Frustration among twelve commuting Pauli strings on five qubits

Each site has a spin ½ with Pauli matrices X, Y, Z, and a string is a product of these. Using the relations among its commuting terms, find the lowest eigenvalue E₀ of
  (a) H = 2Z₂X₃ − 5Z₄Z₅ − 3X₁X₂Z₃ − 3X₁Y₂Y₃ + 4Z₁Z₂Z₄ − 4Z₁Z₂Z₅ + 3Z₁X₃Z₄ − 5Z₁X₃Z₅ − 4Y₁X₂Y₃Z₅ + 2Y₁X₃X₄Y₅ − 2Z₂X₃Z₄Z₅ − 5Y₂Y₃Y₄Y₅
  (b) H = −2X₂Z₃ − 4Z₄X₅ + 2X₁Y₂Y₃ − 2X₁Z₂X₃ − 2Z₁X₂Z₄ − 5Z₁X₂X₅ + 5Z₁Z₃Z₄ + 3Z₁Z₃X₅ − 2X₁X₄Y₅ − 2X₁Y₄Z₅ − 3Y₁X₂Y₄Y₅ + 3Y₂Y₃X₄Y₅
  (c) H = 3X₂X₃ − 2Z₄Z₅ − Y₁Y₂Y₃ + 2Y₁Z₂Z₃ + 3Z₁X₂Z₄ − 3Y₁X₄X₅ − 3Y₁Y₄Y₅ − X₁Z₂Y₃Z₄ − X₁Z₂Y₃Z₅ − 2X₁X₃X₄Y₅ − 3Y₂Y₃Y₄Y₅ + 3Y₂Y₃X₄X₅
  (d) H = 2Z₂X₃ − 2Z₄X₅ − 2Y₁Y₂Y₃ + 2Z₁Z₂Z₄ − 2Z₁Z₂X₅ − Z₁X₃Z₄ − 3Z₁X₃X₅ + 3Y₁Y₄Y₅ − Y₁X₄Z₅ + 3X₁X₂Y₃Z₄ − 2X₁X₃X₄Y₅ − 2X₂Z₃Y₄Y₅

(a) Give each string the sign that H favours: g₁ = −Z₂X₃, g₂ = Z₄Z₅, g₃ = X₁X₂Z₃, g₄ = X₁Y₂Y₃, g₅ = −Z₁Z₂Z₄, g₆ = Z₁Z₂Z₅, g₇ = −Z₁X₃Z₄, g₈ = Z₁X₃Z₅, g₉ = Y₁X₂Y₃Z₅, g₁₀ = −Y₁X₃X₄Y₅, g₁₁ = Z₂X₃Z₄Z₅, g₁₂ = Y₂Y₃Y₄Y₅. With the projectors uₖ = (1 − gₖ)/2,
  H = −42 + 4u₁ + 10u₂ + 6u₃ + 6u₄ + 8u₅ + 8u₆ + 6u₇ + 10u₈ + 8u₉ + 4u₁₀ + 4u₁₁ + 10u₁₂.

Where a product is −1, at least one factor is −1. Among the frustrated products are
  g₁g₃g₄ = (−X₁Y₂Y₃)(X₁Y₂Y₃) = −1, so u₁ + u₃ + u₄ ≥ 1
  g₁g₆g₈ = (−Z₁X₃Z₅)(Z₁X₃Z₅) = −1, so u₁ + u₆ + u₈ ≥ 1
  g₂g₅g₆ = (−Z₁Z₂Z₅)(Z₁Z₂Z₅) = −1, so u₂ + u₅ + u₆ ≥ 1
  g₂g₇g₈ = (−Z₁X₃Z₅)(Z₁X₃Z₅) = −1, so u₂ + u₇ + u₈ ≥ 1
  g₅g₈g₁₁ = (−Z₂X₃Z₄Z₅)(Z₂X₃Z₄Z₅) = −1, so u₅ + u₈ + u₁₁ ≥ 1
  g₆g₇g₁₁ = (−Z₂X₃Z₄Z₅)(Z₂X₃Z₄Z₅) = −1, so u₆ + u₇ + u₁₁ ≥ 1
With weights 2, 2, 5, 5, 3 and 1 they add up to 4u₁ + 10u₂ + 2u₃ + 2u₄ + 8u₅ + 8u₆ + 6u₇ + 10u₈ + 4u₁₁ ≥ 18. No coefficient exceeds H's, so E₀ ≥ −42 + 18 = −24.

The strings g₁, g₂, g₃, g₅ and g₁₀ are independent, so some state has g₁ = g₂ = −1, g₃ = g₅ = g₁₀ = 1. In it
  g₄ = −g₁g₃ = 1
  g₆ = −g₂g₅ = 1
  g₇ = −g₁g₅ = 1
  g₈ = g₁g₂g₅ = 1
  g₉ = g₁g₂g₃g₅ = 1
  g₁₁ = −g₁g₂ = −1
  g₁₂ = g₃g₅g₁₀ = 1
It pays for g₁, g₂ and g₁₁, and has energy −42 + 4 + 10 + 4 = −24. The bounds meet, so E₀ = −24.

(b) Let g₁ = X₂Z₃, g₂ = Z₄X₅, g₃ = −X₁Y₂Y₃, g₄ = X₁Z₂X₃, g₅ = Z₁X₂Z₄, g₆ = Z₁X₂X₅, g₇ = −Z₁Z₃Z₄, g₈ = −Z₁Z₃X₅, g₉ = X₁X₄Y₅, g₁₀ = X₁Y₄Z₅, g₁₁ = Y₁X₂Y₄Y₅, g₁₂ = −Y₂Y₃X₄Y₅. Then
  H = −35 + 4u₁ + 8u₂ + 4u₃ + 4u₄ + 4u₅ + 10u₆ + 10u₇ + 6u₈ + 4u₉ + 4u₁₀ + 6u₁₁ + 6u₁₂.

Among the frustrated products are
  g₁g₆g₈ = (Z₁Z₃X₅)(−Z₁Z₃X₅) = −1, so u₁ + u₆ + u₈ ≥ 1
  g₂g₉g₁₀ = (−X₁Y₄Z₅)(X₁Y₄Z₅) = −1, so u₂ + u₉ + u₁₀ ≥ 1
  g₃g₅g₁₁g₁₂ = (Y₁Z₂Y₃Z₄)(Y₁X₂Y₄Y₅)(−Y₂Y₃X₄Y₅) = (Y₂Y₃X₄Y₅)(−Y₂Y₃X₄Y₅) = −1, so u₃ + u₅ + u₁₁ + u₁₂ ≥ 1
  g₄g₇g₁₁g₁₂ = (Y₁Z₂Y₃Z₄)(Y₁X₂Y₄Y₅)(−Y₂Y₃X₄Y₅) = (Y₂Y₃X₄Y₅)(−Y₂Y₃X₄Y₅) = −1, so u₄ + u₇ + u₁₁ + u₁₂ ≥ 1
With weights 4, 4, 4 and 2 they add up to 4u₁ + 4u₂ + 4u₃ + 2u₄ + 4u₅ + 4u₆ + 2u₇ + 4u₈ + 4u₉ + 4u₁₀ + 6u₁₁ + 6u₁₂ ≥ 14, so E₀ ≥ −35 + 14 = −21.

The strings g₁, g₂, g₃, g₅ and g₉ are independent, so some state has g₁ = −1, g₂ = g₃ = g₅ = g₉ = 1. In it
  g₄ = −g₁g₃ = 1
  g₆ = g₂g₅ = 1
  g₇ = −g₁g₅ = 1
  g₈ = −g₁g₂g₅ = 1
  g₁₀ = −g₂g₉ = −1
  g₁₁ = −g₅g₉ = −1
  g₁₂ = g₃g₉ = 1
It pays for g₁, g₁₀ and g₁₁, and has energy −35 + 4 + 4 + 6 = −21. The bounds meet, so E₀ = −21.

(c) Let g₁ = −X₂X₃, g₂ = Z₄Z₅, g₃ = Y₁Y₂Y₃, g₄ = −Y₁Z₂Z₃, g₅ = −Z₁X₂Z₄, g₆ = Y₁X₄X₅, g₇ = Y₁Y₄Y₅, g₈ = X₁Z₂Y₃Z₄, g₉ = X₁Z₂Y₃Z₅, g₁₀ = X₁X₃X₄Y₅, g₁₁ = Y₂Y₃Y₄Y₅, g₁₂ = −Y₂Y₃X₄X₅. Then
  H = −27 + 6u₁ + 4u₂ + 2u₃ + 4u₄ + 6u₅ + 6u₆ + 6u₇ + 2u₈ + 2u₉ + 4u₁₀ + 6u₁₁ + 6u₁₂.

Among the frustrated products are
  g₁g₃g₄ = (Y₁Z₂Z₃)(−Y₁Z₂Z₃) = −1, so u₁ + u₃ + u₄ ≥ 1
  g₂g₆g₇ = (−Y₁Y₄Y₅)(Y₁Y₄Y₅) = −1, so u₂ + u₆ + u₇ ≥ 1
  g₆g₇g₈g₉ = (−Z₄Z₅)(X₁Z₂Y₃Z₄)(X₁Z₂Y₃Z₅) = (−X₁Z₂Y₃Z₅)(X₁Z₂Y₃Z₅) = −1, so u₆ + u₇ + u₈ + u₉ ≥ 1
With weights 2, 4 and 2 they add up to 2u₁ + 4u₂ + 2u₃ + 2u₄ + 6u₆ + 6u₇ + 2u₈ + 2u₉ ≥ 8, so E₀ ≥ −27 + 8 = −19.

The strings g₁, g₂, g₃, g₅ and g₆ are independent, so some state has g₁ = g₂ = g₅ = g₆ = 1, g₃ = −1. In it
  g₄ = −g₁g₃ = 1
  g₇ = −g₂g₆ = −1
  g₈ = −g₃g₅ = 1
  g₉ = −g₂g₃g₅ = 1
  g₁₀ = g₁g₂g₅g₆ = 1
  g₁₁ = −g₂g₃g₆ = 1
  g₁₂ = −g₃g₆ = 1
It pays for g₃ and g₇, and has energy −27 + 2 + 6 = −19. The bounds meet, so E₀ = −19.

(d) Let g₁ = −Z₂X₃, g₂ = Z₄X₅, g₃ = Y₁Y₂Y₃, g₄ = −Z₁Z₂Z₄, g₅ = Z₁Z₂X₅, g₆ = Z₁X₃Z₄, g₇ = Z₁X₃X₅, g₈ = −Y₁Y₄Y₅, g₉ = Y₁X₄Z₅, g₁₀ = −X₁X₂Y₃Z₄, g₁₁ = X₁X₃X₄Y₅, g₁₂ = X₂Z₃Y₄Y₅. Then
  H = −25 + 4u₁ + 4u₂ + 4u₃ + 4u₄ + 4u₅ + 2u₆ + 6u₇ + 6u₈ + 2u₉ + 6u₁₀ + 4u₁₁ + 4u₁₂.

Among the frustrated products are
  g₁g₅g₇ = (−Z₁X₃X₅)(Z₁X₃X₅) = −1, so u₁ + u₅ + u₇ ≥ 1
  g₂g₈g₉ = (−Y₁X₄Z₅)(Y₁X₄Z₅) = −1, so u₂ + u₈ + u₉ ≥ 1
  g₃g₄g₁₀ = (X₁X₂Y₃Z₄)(−X₁X₂Y₃Z₄) = −1, so u₃ + u₄ + u₁₀ ≥ 1
  g₁₀g₁₁g₁₂ = (−X₂Z₃Y₄Y₅)(X₂Z₃Y₄Y₅) = −1, so u₁₀ + u₁₁ + u₁₂ ≥ 1
With weights 4, 2, 4 and 2 they add up to 4u₁ + 2u₂ + 4u₃ + 4u₄ + 4u₅ + 4u₇ + 2u₈ + 2u₉ + 6u₁₀ + 2u₁₁ + 2u₁₂ ≥ 12, so E₀ ≥ −25 + 12 = −13.

The strings g₁, g₂, g₃, g₄ and g₈ are independent, so some state has g₁ = g₂ = g₃ = g₄ = g₈ = 1. In it
  g₅ = −g₂g₄ = −1
  g₆ = g₁g₄ = 1
  g₇ = g₁g₂g₄ = 1
  g₉ = −g₂g₈ = −1
  g₁₀ = −g₃g₄ = −1
  g₁₁ = g₁g₄g₈ = 1
  g₁₂ = g₁g₃g₈ = 1
It pays for g₅, g₉ and g₁₀, and has energy −25 + 4 + 2 + 6 = −13. The bounds meet, so E₀ = −13.